Anticommuting sets for an Ising model with transverse fields on some sites on a graph of six sites and six bonds

Each site has a spin ½ with Pauli matrices X, Y, Z, and a string is a product of these. Enclose the lowest eigenvalue E₀ of
  (a) H = −2Z₁Z₂ − Z₂Z₃ − Z₃Z₄ − Z₄Z₅ − Z₄Z₆ − Z₅Z₆ − 4X₃ − 3X₄
  (b) H = −3Z₁Z₂ − 3Z₂Z₃ − 2Z₃Z₄ − 3Z₄Z₅ − 3Z₄Z₆ − 2Z₅Z₆ − 2X₂ − X₃ − 3X₆
  (c) H = −2Z₁Z₂ − 2Z₂Z₃ − 2Z₃Z₄ − 2Z₄Z₅ − 2Z₄Z₆ − 2Z₅Z₆ − X₄ − 2X₆

Bounds are rounded outwards (lower ones down, upper ones up). Percentages come from the rounded numbers as printed.

(a) Giving each term its own lowest eigenvalue, E₀ ≥ −14. These terms anticommute:
  Z₂Z₃ with X₃
  Z₃Z₄ with X₃, X₄
  Z₄Z₅ with X₄
  Z₄Z₆ with X₄
A sum Σ aP of mutually anticommuting strings squares to Σ a², so it is at least −√(Σ a²). Splitting the terms into such groups,
  −4X₃ − Z₂Z₃ ≥ −√(16 + 1) = −√17
  −3X₄ − Z₃Z₄ ≥ −√(9 + 1) = −√10
  −2Z₁Z₂ − Z₄Z₅ − Z₄Z₆ − Z₅Z₆ ≥ −5 (term by term)
and E₀ ≥ −5 − √10 − √17 ≥ −12.2854.

Putting a = ⟨P⟩ gives Σ⟨P⟩² ≤ 1 on any such set. These inequalities can be added with weights, even where the sets overlap. The weighted sets
  4 × {Z₁Z₂}
  5 × {Z₂Z₃, X₃}
  5 × {Z₃Z₄, X₃}
  4 × {Z₄Z₅, X₄}
  4 × {Z₄Z₆, X₄}
  2 × {Z₅Z₆}
add up to 4⟨Z₁Z₂⟩² + 5⟨Z₂Z₃⟩² + 5⟨Z₃Z₄⟩² + 4⟨Z₄Z₅⟩² + 4⟨Z₄Z₆⟩² + 2⟨Z₅Z₆⟩² + 10⟨X₃⟩² + 8⟨X₄⟩² ≤ 24. By Cauchy–Schwarz, with each squared coupling divided by its coefficient in that sum,
  ⟨H⟩² ≤ 24·(4/4 + 1/5 + 1/5 + 1/4 + 1/4 + 1/2 + 16/10 + 9/8) = 123,
so E₀ ≥ −√123 ≥ −11.0906.

For an upper bound, take these blocks side by side (unnormalized, with Z = 1 on ↑):
  3|↑↑↑⟩ + 2|↑↑↓⟩ on sites 1, 2 and 3, with ⟨X₃⟩ = 12/13, ⟨Z₃⟩ = ⟨Z₂Z₃⟩ = 5/13, ⟨Z₁Z₂⟩ = 1
  2|↑↑↑⟩ + |↓↑↑⟩ on sites 4, 5 and 6, with ⟨X₄⟩ = 4/5, ⟨Z₄⟩ = ⟨Z₄Z₅⟩ = ⟨Z₄Z₆⟩ = 3/5, ⟨Z₅Z₆⟩ = 1
A term's mean is the product of its parts' means in the blocks. This gives ⟨H⟩ = −2 − 5/13 − (5/13)·(3/5) − 3/5 − 3/5 − 1 − 4·(12/13) − 3·(4/5) = −709/65 ≤ −10.9076.

Hence −11.0906 ≤ E₀ ≤ −10.9076, a gap of 1.7% of the trial energy's depth below the spectrum's mean (at 0). Numerically (uncertified) E₀ ≈ −10.9442, so the lower bound has 80% of the slack.

(b) Term by term, E₀ ≥ −22. These terms anticommute:
  Z₁Z₂ with X₂
  Z₂Z₃ with X₂, X₃
  Z₃Z₄ with X₃
  Z₄Z₆ with X₆
  Z₅Z₆ with X₆
Grouping the terms,
  −2X₂ − 3Z₁Z₂ ≥ −√(4 + 9) = −√13
  −X₃ − 3Z₂Z₃ ≥ −√(1 + 9) = −√10
  −3X₆ − 3Z₄Z₆ ≥ −√(9 + 9) = −3√2
  −2Z₃Z₄ − 3Z₄Z₅ − 2Z₅Z₆ ≥ −7 (term by term)
and E₀ ≥ −7 − 3√2 − √10 − √13 ≥ −18.0105.

The weighted sets
  3 × {Z₁Z₂, X₂}
  2 × {Z₂Z₃, X₂}
  1 × {Z₂Z₃, X₃}
  2 × {Z₃Z₄, X₃}
  3 × {Z₄Z₅}
  3 × {Z₄Z₆, X₆}
  2 × {Z₅Z₆, X₆}
add up to 3⟨Z₁Z₂⟩² + 3⟨Z₂Z₃⟩² + 2⟨Z₃Z₄⟩² + 3⟨Z₄Z₅⟩² + 3⟨Z₄Z₆⟩² + 2⟨Z₅Z₆⟩² + 5⟨X₂⟩² + 3⟨X₃⟩² + 5⟨X₆⟩² ≤ 16. By Cauchy–Schwarz,
  ⟨H⟩² ≤ 16·(9/3 + 9/3 + 4/2 + 9/3 + 9/3 + 4/2 + 4/5 + 1/3 + 9/5) = 4544/15,
so E₀ ≥ −17.4050.

For an upper bound, take these blocks side by side:
  7|↑↑↑⟩ + |↑↑↓⟩ + |↑↓↑⟩ on sites 1, 2 and 3, with ⟨X₂⟩ = ⟨X₃⟩ = 14/51, ⟨Z₃⟩ = ⟨Z₁Z₂⟩ = 49/51, ⟨Z₂Z₃⟩ = 47/51
  4|↑↑↑⟩ + |↑↑↓⟩ on sites 4, 5 and 6, with ⟨Z₄⟩ = ⟨Z₄Z₅⟩ = 1, ⟨X₆⟩ = 8/17, ⟨Z₄Z₆⟩ = ⟨Z₅Z₆⟩ = 15/17
This gives ⟨H⟩ = −3·(49/51) − 3·(47/51) − 2·(49/51) − 3 − 3·(15/17) − 2·(15/17) − 2·(14/51) − 14/51 − 3·(8/17) = −878/51 ≤ −17.2156.

Hence −17.4050 ≤ E₀ ≤ −17.2156, a gap of 1.1% of the trial energy's depth below the spectrum's mean (at 0). Numerically E₀ ≈ −17.2611, so the lower bound has 76% of the slack.

(c) Term by term, E₀ ≥ −15. These terms anticommute:
  Z₃Z₄ with X₄
  Z₄Z₅ with X₄
  Z₄Z₆ with X₄, X₆
  Z₅Z₆ with X₆
Grouping the terms,
  −X₄ − 2Z₃Z₄ ≥ −√(1 + 4) = −√5
  −2X₆ − 2Z₄Z₆ ≥ −√(4 + 4) = −2√2
  −2Z₁Z₂ − 2Z₂Z₃ − 2Z₄Z₅ − 2Z₅Z₆ ≥ −8 (term by term)
and E₀ ≥ −8 − 2√2 − √5 ≥ −13.0645.

The weighted sets
  1 × {Z₁Z₂}
  1 × {Z₂Z₃}
  1 × {Z₃Z₄, X₄}
  1 × {Z₄Z₅, X₄}
  1 × {Z₄Z₆, X₆}
  1 × {Z₅Z₆, X₆}
add up to ⟨Z₁Z₂⟩² + ⟨Z₂Z₃⟩² + ⟨Z₃Z₄⟩² + ⟨Z₄Z₅⟩² + ⟨Z₄Z₆⟩² + ⟨Z₅Z₆⟩² + 2⟨X₄⟩² + 2⟨X₆⟩² ≤ 6. By Cauchy–Schwarz,
  ⟨H⟩² ≤ 6·(4 + 4 + 4 + 4 + 4 + 4 + 1/2 + 4/2) = 159,
so E₀ ≥ −√159 ≥ −12.6096.

For an upper bound, take these blocks side by side:
  |↑↑↑⟩ on sites 1, 2 and 3, with ⟨Z₃⟩ = ⟨Z₁Z₂⟩ = ⟨Z₂Z₃⟩ = 1
  4|↑↑↑⟩ + |↑↑↓⟩ on sites 4, 5 and 6, with ⟨X₄⟩ = 0, ⟨Z₄⟩ = ⟨Z₄Z₅⟩ = 1, ⟨X₆⟩ = 8/17, ⟨Z₄Z₆⟩ = ⟨Z₅Z₆⟩ = 15/17
This gives ⟨H⟩ = −2 − 2 − 2 − 2 − 2·(15/17) − 2·(15/17) − 2·(8/17) = −212/17 ≤ −12.4705.

Hence −12.6096 ≤ E₀ ≤ −12.4705, a gap of 1.1% of the trial energy's depth below the spectrum's mean (at 0). Numerically E₀ ≈ −12.5597, so the upper bound has 64% of the slack.